Testing twelve moments of three boson modes

The a are boson annihilation operators. Does any state have these means?
  (a) ⟨a₁†a₁⟩ = 0.8, ⟨a₃†a₁⟩ = −0.35, ⟨a₃†a₃⟩ = 0.3, ⟨a₃†²a₃²⟩ = 0, ⟨a₃†a₂a₃²⟩ = 0, ⟨a₃†a₂²a₃⟩ = 0.4, ⟨a₃†²a₁a₂⟩ = −0.1, ⟨a₃†²a₁a₃⟩ = −0.1, ⟨a₃†²a₂a₃⟩ = 0.1, ⟨a₂†a₃†²a₁⟩ = 0.4, ⟨a₁†a₃†a₁a₃⟩ = 0.05, ⟨a₂†a₃†a₂a₃⟩ = 0.45
  (b) ⟨a₁†a₁⟩ = 0.4, ⟨a₃†a₁⟩ = −0.28, ⟨a₃†a₃⟩ = 0.4, ⟨a₃†²a₃²⟩ = 0.16, ⟨a₃†a₂a₃²⟩ = 0, ⟨a₃†a₂²a₃⟩ = 0, ⟨a₃†²a₁a₂⟩ = 0.16, ⟨a₃†²a₁a₃⟩ = −0.08, ⟨a₃†²a₂a₃⟩ = −0.16, ⟨a₂†a₃†²a₁⟩ = 0, ⟨a₁†a₃†a₁a₃⟩ = 0.04, ⟨a₂†a₃†a₂a₃⟩ = 0.16
  (c) ⟨a₁†a₁⟩ = 0.65, ⟨a₃†a₁⟩ = 0.4, ⟨a₃†a₃⟩ = 0.35, ⟨a₃†²a₃²⟩ = 0.3, ⟨a₃†a₂a₃²⟩ = 0.1, ⟨a₃†a₂²a₃⟩ = 0.1, ⟨a₃†²a₁a₂⟩ = 0.2, ⟨a₃†²a₁a₃⟩ = −0.1, ⟨a₃†²a₂a₃⟩ = 0.2, ⟨a₂†a₃†²a₁⟩ = −0.1, ⟨a₁†a₃†a₁a₃⟩ = 0.05, ⟨a₂†a₃†a₂a₃⟩ = 0.05
  (d) ⟨a₁†a₁⟩ = 0.26, ⟨a₃†a₁⟩ = 0.12, ⟨a₃†a₃⟩ = 0.28, ⟨a₃†²a₃²⟩ = 0, ⟨a₃†a₂a₃²⟩ = −0.1, ⟨a₃†a₂²a₃⟩ = 0, ⟨a₃†²a₁a₂⟩ = 0, ⟨a₃†²a₁a₃⟩ = 0.2, ⟨a₃†²a₂a₃⟩ = 0, ⟨a₂†a₃†²a₁⟩ = 0.1, ⟨a₁†a₃†a₁a₃⟩ = 0.18, ⟨a₂†a₃†a₂a₃⟩ = 0.08

(a) For A = x₁·a₃†a₁ + x₂·a₂†a₃ + x₃·a₂a₃ + x₄·a₃†a₃ with real x, every state has ⟨A†A⟩ = xᵀMx ≥ 0. Here Mᵢⱼ is the real part of ⟨Oᵢ†Oⱼ⟩, for the operators O in A. The given means are real, so the adjoint of each operator has the same mean:
  M₁₁ = ⟨a₁†a₁⟩ + ⟨a₁†a₃†a₁a₃⟩; M₁₂ = ⟨a₃†²a₁a₂⟩; M₁₃ = ⟨a₂†a₃†²a₁⟩; M₁₄ = ⟨a₃†a₁⟩ + ⟨a₃†²a₁a₃⟩
  M₂₂ = ⟨a₃†a₃⟩ + ⟨a₂†a₃†a₂a₃⟩; M₂₃ = ⟨a₃†a₂²a₃⟩; M₂₄ = ⟨a₃†²a₂a₃⟩
  M₃₃ = ⟨a₂†a₃†a₂a₃⟩; M₃₄ = ⟨a₃†a₂a₃²⟩
  M₄₄ = ⟨a₃†a₃⟩ + ⟨a₃†²a₃²⟩
With the given numbers, M = [[0.85, −0.1, 0.4, −0.45], [−0.1, 0.75, 0.4, 0.1], [0.4, 0.4, 0.45, 0], [−0.45, 0.1, 0, 0.3]]. No principal 2 × 2 minor is negative. Completing squares,
  20xᵀMx = (1/6)(−9x₁ + 2x₂ + 6x₄)² + (1/14)(7x₁ + 2x₂ + 16x₃)² + (5/1239)(59x₂ + 24x₃)² − (685/59)x₃².

The squared forms are independent, so a negative coefficient makes xᵀMx negative for some x, and no state has these means. For example, A = a₃†a₁ − a₂a₃ + a₃†a₃ demands 2⟨a₃†a₁⟩ + ⟨a₁†a₁⟩ + ⟨a₃†a₃⟩ − 2⟨a₂†a₃†²a₁⟩ + 2⟨a₃†²a₁a₃⟩ + ⟨a₁†a₃†a₁a₃⟩ − 2⟨a₃†a₂a₃²⟩ + ⟨a₂†a₃†a₂a₃⟩ + ⟨a₃†²a₃²⟩ ≥ 0, but 2·(−0.35) + 0.8 + 0.3 − 2·0.4 + 2·(−0.1) + 0.05 + 0.45 = −0.1.

(b) With the given numbers, M = [[0.44, 0.16, 0, −0.36], [0.16, 0.56, 0, −0.16], [0, 0, 0.16, 0], [−0.36, −0.16, 0, 0.56]]. Completing squares,
  25xᵀMx = 4x₃² + (2/7)(2x₁ + 7x₂ − 2x₄)² + (5/126)(−11x₁ + 18x₄)² + (91/18)x₁².

No square has a negative coefficient, which proves nothing by itself. But the means are those of (2 + a₁† − 2a₂† + a₃† + 2a₁†a₂† − a₁†a₃† + a₁†² − 2a₂†a₃† + a₂†² + a₃†²)|0⟩, of squared norm 25.

(c) With the given numbers, M = [[0.7, 0.2, −0.1, 0.3], [0.2, 0.4, 0.1, 0.2], [−0.1, 0.1, 0.05, 0.1], [0.3, 0.2, 0.1, 0.65]]. Completing squares,
  20xᵀMx = (−2x₁ + 2x₂ + x₃ + 2x₄)² + 4(2x₁ + x₂)² + (1/9)(10x₁ + 9x₄)² − (154/9)x₁².

No state has these means: A = a₃†a₁ + 3a₂a₃ − a₂†a₃ − a₃†a₃ demands −2⟨a₃†a₁⟩ + ⟨a₁†a₁⟩ + 2⟨a₃†a₃⟩ − 2⟨a₃†²a₁a₂⟩ + 6⟨a₂†a₃†²a₁⟩ − 2⟨a₃†²a₁a₃⟩ + ⟨a₁†a₃†a₁a₃⟩ − 6⟨a₃†a₂a₃²⟩ + 2⟨a₃†²a₂a₃⟩ − 6⟨a₃†a₂²a₃⟩ + 10⟨a₂†a₃†a₂a₃⟩ + ⟨a₃†²a₃²⟩ ≥ 0, but −2·0.4 + 0.65 + 2·0.35 − 2·0.2 + 6·(−0.1) − 2·(−0.1) + 0.05 − 6·0.1 + 2·0.2 − 6·0.1 + 10·0.05 + 0.3 = −0.2.

(d) With the given numbers, M = [[0.44, 0, 0.1, 0.32], [0, 0.36, 0, 0], [0.1, 0, 0.08, −0.1], [0.32, 0, −0.1, 0.28]]. Completing squares,
  50xᵀMx = 18x₂² + (1/4)(5x₁ + 4x₃ − 5x₄)² + (1/124)(89x₁ + 31x₄)² − (1492/31)x₁².

No state has these means: A = a₃†a₁ − a₂a₃ − a₃†a₃ demands −2⟨a₃†a₁⟩ + ⟨a₁†a₁⟩ + ⟨a₃†a₃⟩ − 2⟨a₂†a₃†²a₁⟩ − 2⟨a₃†²a₁a₃⟩ + ⟨a₁†a₃†a₁a₃⟩ + 2⟨a₃†a₂a₃²⟩ + ⟨a₂†a₃†a₂a₃⟩ + ⟨a₃†²a₃²⟩ ≥ 0, but −2·0.12 + 0.26 + 0.28 − 2·0.1 − 2·0.2 + 0.18 + 2·(−0.1) + 0.08 = −0.24.